Five strictly correlated electrons in a row of three model atoms

On a continuous line, the density ρ is a sum of normalized peaks, with weights 1 for exp(−|x|), 2 for exp(−1.5|x − 4|) and 2 for exp(−1.5|x − 8|). Pairs at distance d repel with w = 1/d − 1/√(d² + 16). V is the least mean repulsion of any plan, a joint distribution of the five positions with density ρ.

Bounds on the repulsion are rounded outwards (lower ones down, upper ones up), but the terms of a sum to the nearest. Gaps come from the printed numbers.

Let N(x) be the mean number to the left of x. For falling, convex w, Seidl's plan is optimal (Colombo, De Pascale and Di Marino): draw t uniformly from (0, 1), and put the electrons where N(x) = t, t + 1, t + 2, t + 3 and t + 4. It keeps the count in every interval as steady as whole numbers allow. Here the electrons' territories meet at x = 2.12, 4.00, 6.01 and 8.00.

To bound its energy, cut t into K equal slices. Since w is convex, a pair's mean repulsion in a slice is at least w at its mean distance (Jensen), and at most the chord of w there, drawn across all distances that the positions' ranges allow (w at the least, if they are unbounded). For K = 5, with the chords from unrounded positions:
t | ranges of the positions | mean positions | repulsion ≥ | ≤
0 to 0.2 | −∞ to −0.92, 2.12 to 3.00, 4.00 to 4.15, 6.01 to 6.97, 8.00 to 8.15 | −1.918, 2.629, 4.076, 6.556, 8.073 | 0.055 + 0.028 + 0.011 + 0.007 + 0.456 + 0.076 + 0.036 + 0.191 + 0.073 + 0.425 ≥ 1.35 | 1.68
0.2 to 0.4 | −0.92 to −0.23, 3.00 to 3.41, 4.15 to 4.34, 6.97 to 7.40, 8.15 to 8.34 | −0.534, 3.228, 4.243, 7.205, 8.242 | 0.084 + 0.049 + 0.014 + 0.010 + 0.743 + 0.074 + 0.044 + 0.137 + 0.073 + 0.722 ≥ 1.95 | 2.15
0.4 to 0.6 | −0.23 to 0.21, 3.41 to 3.67, 4.34 to 4.61, 7.40 to 7.66, 8.34 to 8.61 | −0.01, 3.55, 4.47, 7.54, 8.47 | 0.094 + 0.057 + 0.015 + 0.011 + 0.843 + 0.074 + 0.046 + 0.127 + 0.073 + 0.832 ≥ 2.17 | 2.38
0.6 to 0.8 | 0.21 to 0.87, 3.67 to 3.86, 4.61 to 5.04, 7.66 to 7.85, 8.61 to 9.07 | 0.51, 3.77, 4.80, 7.76, 8.82 | 0.113 + 0.063 + 0.017 + 0.012 + 0.729 + 0.074 + 0.043 + 0.137 + 0.072 + 0.702 ≥ 1.96 | 2.17
0.8 to 1 | 0.87 to 2.12, 3.86 to 4.00, 5.04 to 6.01, 7.85 to 8.00, 9.07 to ∞ | 1.45, 3.93, 5.46, 7.93, 9.74 | 0.191 + 0.073 + 0.023 + 0.012 + 0.420 + 0.073 + 0.030 + 0.192 + 0.063 + 0.325 ≥ 1.40 | 2.03

Averaging over the slices, with the last upper bound standing for V in gap/V:
K | V ≥ | V ≤ | gap/V | time
1 | 1.66 | no bound | – | 0.01 s
2 | 1.67 | 3.77 | 117% | 0.02 s
5 | 1.766 | 2.082 | 18% | 0.04 s
20 | 1.7961 | 1.8191 | 1.3% | 0.1 s
100 | 1.79848 | 1.79988 | 0.078% | 0.6 s
500 | 1.798648 | 1.798754 | 0.0059% | 3 s

The dual certificate is the Kantorovich potential u, whose slope at x is the leftward force from the other electrons when one is at x. With u(−∞) = 0, uncertified and from unrounded positions:
x | ρ | N(x) | the others | u′ | u
−3 | 0.025 | 0.025 | 2.3, 4.0, 6.2, 8.0 | 0.03 | 0.07
−2 | 0.068 | 0.068 | 2.5, 4.1, 6.4, 8.0 | 0.05 | 0.11
−1 | 0.18 | 0.184 | 3.0, 4.1, 6.9, 8.1 | 0.07 | 0.17
0 | 0.50 | 0.502 | 3.6, 4.5, 7.5, 8.5 | 0.09 | 0.25
1 | 0.20 | 0.827 | 3.9, 5.1, 7.9, 9.2 | 0.14 | 0.36
2 | 0.14 | 0.982 | 4.0, 5.9, 8.0, 10.7 | 0.29 | 0.57
3 | 0.36 | 1.199 | −0.9, 4.2, 7.0, 8.1 | 0.76 | 1.03
4 | 1.5 | 1.993 | 2.1, 6.0, 8.0, 11.3 | 0.04 | 1.96
5 | 0.35 | 2.785 | 0.8, 3.8, 7.8, 9.0 | −0.63 | 1.13
6 | 0.15 | 2.999 | 2.1, 4.0, 8.0, 12.5 | −0.04 | 0.85
7 | 0.35 | 3.212 | −0.9, 3.0, 4.2, 8.2 | 0.58 | 1.07
8 | 1.5 | 3.997 | 2.1, 4.0, 6.0, 12.0 | −0.24 | 1.83
9 | 0.34 | 4.776 | 0.8, 3.8, 5.0, 7.8 | −0.78 | 0.85
10 | 0.075 | 4.950 | 1.8, 4.0, 5.7, 8.0 | −0.27 | 0.38
11 | 0.017 | 4.989 | 2.0, 4.0, 5.9, 8.0 | −0.12 | 0.21

Moving the peaks, with their shapes fixed (K = 200):
centres | V ≥ | V ≤
0, 2, 4 | 3.57294 | 3.57357
0, 3, 6 | 2.34479 | 2.34530
0, 6, 12 | 1.40595 | 1.40637
0, 8, 16 | 1.29015 | 1.29060